Consistent marginals for the spin-3/2 XX chain with single-ion anisotropy and a field along x

Each site n ∈ ℤ has a spin Sₙ of length 3/2 (ħ = 1), and

H = Σₙ [SˣₙSˣₙ₊₁ + SʸₙSʸₙ₊₁ + (Sᶻₙ)² − 2.25 Sˣₙ].

Bound the ground-state energy per site, e, by requiring a cluster's density matrix to look translation invariant.

Gaps and percentages come from the printed, rounded numbers, unless stated otherwise.

On S₁S₂S₃, sharing each term equally among its copies gives

K = (1/2) (Sˣ₁Sˣ₂ + Sʸ₁Sʸ₂ + Sˣ₂Sˣ₃ + Sʸ₂Sʸ₃) + (1/3) [(Sᶻ₁)² + (Sᶻ₂)² + (Sᶻ₃)²] − (3/4) (Sˣ₁ + Sˣ₂ + Sˣ₃),

whose translates add up to H. The lowest of the 64 levels of K is −2.9969. So e ≥ −2.997 (bounds are verified and rounded outwards). Averaged over translations, the true state has the same reduced density matrix (marginal) on S₁S₂ and S₂S₃, and minimizing ⟨K⟩ under that condition raises the bound to −2.355. To see what matters, each row below requires one more operator to have the same mean on all its copies in the cluster. Each was picked for its gain and simplicity, from up to 13 tried at that step.

operator | copies' means in the previous optimal density matrix | e ≥ | part of the full gain so far | lost if only this row is dropped (from unrounded values)
Sˣₙ | 1.34, −1.10, 1.34 | −2.396 | 94% | 83%
(Sᶻₙ)² | 0.470, 0.545, 0.470 | −2.388 | 95% | 4%
(Sˣₙ)² | 1.25, 1.34, 1.25 | −2.372 | 97% | 2%
Sᶻₙ(Sᶻₙ₊₁)³ | −0.191, −0.228 | −2.371 | 98% | 0.7%
(Sᶻₙ)³Sᶻₙ₊₁ | −0.242, −0.178 | −2.367 | 98% | 0.7%

The multipliers of these conditions add terms that cancel between translates. Rounded, they give the certificate

K′ = 0.5 (Sˣ₁Sˣ₂ + Sʸ₁Sʸ₂) + 0.5 (Sˣ₂Sˣ₃ + Sʸ₂Sʸ₃) + (Sᶻ₂)² − 0.5 Sˣ₁ − 1.25 Sˣ₂ − 0.5 Sˣ₃ − 0.1 (Sˣ₁)² + 0.2 (Sˣ₂)² − 0.1 (Sˣ₃)² + 0.1 Sᶻ₁(Sᶻ₂)³ − 0.1 Sᶻ₂(Sᶻ₃)³ − 0.1 (Sᶻ₁)³Sᶻ₂ + 0.1 (Sᶻ₂)³Sᶻ₃.

The lowest of the 64 levels of K′ is −2.3758. So e ≥ −2.376. The last row's −2.367 uses the multipliers before rounding, and the full −2.355 uses all the conditions, in separate certificates.

Matrix-product states of bond dimension χ give e ≤ −2.239 (χ = 2), −2.321 (χ = 4) and −2.3272 (χ = 8 to 32). The best product state found has −2.2392, so the correlation energy is about 0.0880. The table's three lower bounds impose no condition, equal means for the terms of H, and equal marginals. The gap from the third to −2.3272 is given relative to the correlation energy.

cluster | states | no condition | terms of H | marginals | gap | time
S₁S₂ | 16 | −2.536 | −2.536 | −2.536 | 237% | 0.01 s
S₁S₂S₃ | 64 | −2.997 | −2.388 | −2.355 | 32% | 0.05 s
S₁…S₄ | 256 | −2.542 | −2.349 | −2.3357 | 9.7% | 3 s

Hence −2.3357 ≤ e ≤ −2.3272. The lower bound comes from the marginals on S₁…S₄, by a separate certificate that is not printed. On S₁…S₄, operators outside H close 61% of the gap left at −2.349.

uncertified mean | optimum on 3 spins | on 4 | trial state
SˣₙSˣₙ₊₁ + SʸₙSʸₙ₊₁ | −1.842 | −1.801 | −1.739
(Sᶻₙ)² | 0.517 | 0.526 | 0.531
Sˣₙ | 0.458 | 0.471 | 0.497
(Sˣₙ)² | 1.272 | 1.246 | 1.222
Sᶻₙ(Sᶻₙ₊₁)³ | −0.189 | −0.178 | −0.168
(Sᶻₙ)³Sᶻₙ₊₁ | −0.189 | −0.178 | −0.168

The optimum has entropy 1.00 bits on S₁S₂S₃ but 1.32 on S₁S₂, a drop that no translation-invariant state can have. On S₁…S₄ the drop is 1.2 bits.

With coefficient g on O = Sˣₙ, equal marginals within S₁S₂S₃ and freshly optimized trial states with χ ≤ 16 give:

g | e ≥ | e ≤ | product state | gap | ⟨O⟩ at the optimum | in the trial state
−0.5625 | −1.970 | −1.837 | −1.646 | 70% | 0.061 | 0.099
−1.125 | −2.026 | −1.926 | −1.765 | 62% | 0.147 | 0.221
−2.25 | −2.355 | −2.3272 | −2.2392 | 32% | 0.458 | 0.497
−3.375 | −3.0648 | −3.0571 | −3.0303 | 29% | 0.851 | 0.807
−4.5 | −4.236 | −4.179 | −4.138 | 139% | 1.213 | 1.232